Ground-state bootstrap of a triangle of quartic oscillators

On the whole of ℝ³, with ħ = 1, H = ½(p_x² + p_y² + p_z²) + V and
  V = (x² + y² + z²) + 0.1(x⁴ + y⁴ + z⁴) + (x²y² + x²z² + y²z²) − 0.5(x + y + z).
Bound the ground energy E₀ on both sides.

Bounds, including derived ones, are rounded outwards (lower ones down, upper ones up). Widths, growth factors and percentages come from the printed numbers, and keep two significant digits.

Expanded, V = 0.1x⁴ + x²y² + x²z² + 0.1y⁴ + y²z² + 0.1z⁴ + x² + y² + z² − 0.5x − 0.5y − 0.5z. The ground state is invariant under (y, z) → (z, y) and (x, y) → (y, x). The partial derivatives of V are
  V_x = 0.4x³ + 2xy² + 2xz² + 2x − 0.5
  V_y = 2x²y + 0.4y³ + 2yz² + 2y − 0.5
  V_z = 2x²z + 2y²z + 0.4z³ + 2z − 0.5
Stationarity, ⟨[H, O]⟩ = 0, gives
  O = xp_x: ⟨p_x²⟩ = 0.4⟨x⁴⟩ + 2⟨x²y²⟩ + 2⟨x²z²⟩ + 2⟨x²⟩ − 0.5⟨x⟩
  O = p_x: 0.4⟨x³⟩ + 2⟨xy²⟩ + 2⟨xz²⟩ + 2⟨x⟩ − 0.5 = 0
So E₀ = ⟨ε⟩, with ε = 0.3x⁴ + 3x²y² + 3x²z² + 0.3y⁴ + 3y²z² + 0.3z⁴ + 2x² + 2y² + 2z² − 0.75x − 0.75y − 0.75z.

Every state has ⟨O†O⟩ ≥ 0, and the ground state also has ⟨O†[H, O]⟩ ≥ 0, as O cannot lower its energy. For O = ∂_x + W, with a polynomial W, these are ⟨P⟩ ≥ 0 and ⟨N⟩ ≥ 0, where
  P = xV_x + W² − W_x, N = ½V_xx − 2WV_x + 0.5|∇W|², and likewise in the other variables.

From below:
  O = ∂_x − 0.24 + 1.5x − 0.01y − 0.01z + 0.03x² + 0.14xy + 0.14xz + 0.03y² + 0.03z²: P₁ = 0.4009x⁴ + 0.0084x³y + 0.0084x³z + 2.0214x²y² + 0.0392x²yz + 2.0214x²z² + 0.0084xy³ + 0.0084xy²z + 0.0084xyz² + 0.0084xz³ + 0.0009y⁴ + 0.0018y²z² + 0.0009z⁴ + 0.09x³ + 0.4194x²y + 0.4194x²z + 0.0872xy² − 0.0056xyz + 0.0872xz² − 0.0006y³ − 0.0006y²z − 0.0006yz² − 0.0006z³ + 4.2356x² − 0.0972xy − 0.0972xz − 0.0143y² + 0.0002yz − 0.0143z² − 1.28x − 0.1352y − 0.1352z − 1.4424
  O = ∂_y − 0.24 − 0.01x + 1.5y − 0.01z + 0.03x² + 0.14xy + 0.03y² + 0.14yz + 0.03z²: P₂ = 0.0009x⁴ + 0.0084x³y + 2.0214x²y² + 0.0084x²yz + 0.0018x²z² + 0.0084xy³ + 0.0392xy²z + 0.0084xyz² + 0.4009y⁴ + 0.0084y³z + 2.0214y²z² + 0.0084yz³ + 0.0009z⁴ − 0.0006x³ + 0.0872x²y − 0.0006x²z + 0.4194xy² − 0.0056xyz − 0.0006xz² + 0.09y³ + 0.4194y²z + 0.0872yz² − 0.0006z³ − 0.0143x² − 0.0972xy + 0.0002xz + 4.2356y² − 0.0972yz − 0.0143z² − 0.1352x − 1.28y − 0.1352z − 1.4424
  O = ∂_z − 0.24 − 0.01x − 0.01y + 1.5z + 0.03x² + 0.14xz + 0.03y² + 0.14yz + 0.03z²: P₃ = 0.0009x⁴ + 0.0084x³z + 0.0018x²y² + 0.0084x²yz + 2.0214x²z² + 0.0084xy²z + 0.0392xyz² + 0.0084xz³ + 0.0009y⁴ + 0.0084y³z + 2.0214y²z² + 0.0084yz³ + 0.4009z⁴ − 0.0006x³ − 0.0006x²y + 0.0872x²z − 0.0006xy² − 0.0056xyz + 0.4194xz² − 0.0006y³ + 0.0872y²z + 0.4194yz² + 0.09z³ − 0.0143x² + 0.0002xy − 0.0972xz − 0.0143y² − 0.0972yz + 4.2356z² − 0.1352x − 0.1352y − 1.28z − 1.4424
  ε − 0.5P₁ − 0.5P₂ − 0.5P₃ = 0.09865x⁴ − 0.0084x³y − 0.0084x³z + 0.9777x²y² − 0.028x²yz + 0.9777x²z² − 0.0084xy³ − 0.028xy²z − 0.028xyz² − 0.0084xz³ + 0.09865y⁴ − 0.0084y³z + 0.9777y²z² − 0.0084yz³ + 0.09865z⁴ − 0.0444x³ − 0.253x²y − 0.253x²z − 0.253xy² + 0.0084xyz − 0.253xz² − 0.0444y³ − 0.253y²z − 0.253yz² − 0.0444z³ − 0.1035x² + 0.0971xy + 0.0971xz − 0.1035y² + 0.0971yz − 0.1035z² + 0.0252x + 0.0252y + 0.0252z + 2.1636
This is 2.1 plus a sum of squares, whose exact Gram matrix has size 10.
Hence E₀ ≥ 2.1.

From above:
  O = ∂_x + 2.1x: N₄ = −1.68x⁴ − 8.4x²y² − 8.4x²z² − 7.8x² + y² + z² + 2.1x + 3.205
  O = ∂_y + 2.1y: N₅ = −8.4x²y² − 1.68y⁴ − 8.4y²z² + x² − 7.8y² + z² + 2.1y + 3.205
  O = ∂_z + 2.1z: N₆ = −8.4x²z² − 8.4y²z² − 1.68z⁴ + x² + y² − 7.8z² + 2.1z + 3.205
  −ε − 0.28N₄ − 0.28N₅ − 0.28N₆ − 0.07V_x − 0.07V_y − 0.07V_z = 0.1704x⁴ + 1.704x²y² + 1.704x²z² + 0.1704y⁴ + 1.704y²z² + 0.1704z⁴ − 0.028x³ − 0.14x²y − 0.14x²z − 0.14xy² − 0.14xz² − 0.028y³ − 0.14y²z − 0.14yz² − 0.028z³ − 0.376x² − 0.376y² − 0.376z² + 0.022x + 0.022y + 0.022z − 2.5872
This is −2.83 plus a sum of squares, whose exact Gram matrix has size 10.
Hence E₀ ≤ 2.83.

Give weight 1 to x, y and z and weight 2 to each momentum. Both conditions, for all O up to a total weight, and stationarity, for products of two such O, form a semidefinite program in the moments. Its least and greatest ⟨H⟩ bound E₀, and its duals are checked exactly. The width between the bounds is relative to the zero-point energy, E₀ − min V ≈ 2.54.

constraints | free moments | lower | upper | width | seconds
⟨V⟩ with position moments only | 10 | −0.1772 | none | — | 0.02
weight 2, without ⟨O†[H, O]⟩ ≥ 0 | 9 | 2.12 | none | — | 0.03
weight 2 (13 operators) | 13 | 2.12 | 2.79 | 0.26 | 0.06
weight 3 (32 operators) | 34 | 2.3628 | 2.375 | 0.0048 | 0.2
weight 4 (71 operators) | 62 | 2.3638789 | 2.363953 | 2.9×10⁻⁵ | 2
weight 5 (140 operators) | 118 | 2.36388311 | 2.36388320 | 3.5×10⁻⁸ | 19

Trial states give E₀ ≤ 2.3737 (Hartree product) and E₀ ≤ 2.36388313 (24 oscillator states a variable). The bootstrap's upper bound passes the first at weight 4.

With constraints left out at weight 3, each bound's distance from the opposite end of the best interval, [2.36388311, 2.36388313], grows by the factor in brackets:

restriction | lower | upper
momenta appear in no product | 2.3599 (×3.7) | 2.66 (×27)
no O above weight 2 mixes variables | 2.17 (×180) | 2.67 (×28)
no O above weight 2 mixes three variables | 2.3628 (×1.0) | 2.375 (×1.0)
⟨O†[H, O]⟩ ≥ 0 only to weight 2, stationarity kept | 2.12 (×230) | 2.79 (×38)
⟨O†O⟩ only to weight 2 | 2.12 (×230) | 2.78 (×37)

The same constraints bound other means. The further columns are uncertified.

mean of | certified at weight 3 | a loose optimum at weight 2, without ⟨O†[H, O]⟩ ≥ 0 | Hartree product state
x | [0.1465, 0.1490] | 0.14 | 0.14
x² | [0.2899, 0.2935] | 0.34 | 0.29
xy | [0.0184, 0.0205] | 0.014 | 0.021
x⁴ | [0.251, 0.271] | 0.34 | 0.24
p_x² | [0.9284, 0.9350] | 0.79 | 0.93

The covariance of x and y is in [−0.0039, −0.0009], so they are anticorrelated. A Gaussian with variances 0.27, 0.27 and 0.27, centred at (0.14, 0.14, 0.14), gives E₀ ≤ 2.3746, above the best upper bound by 0.42% of the zero-point energy. The harmonic approximation min V + ½Σω, with min V ≈ −0.177 and ω ≈ 1.44, 1.44, 1.63, gives 2.078, which is provably too low.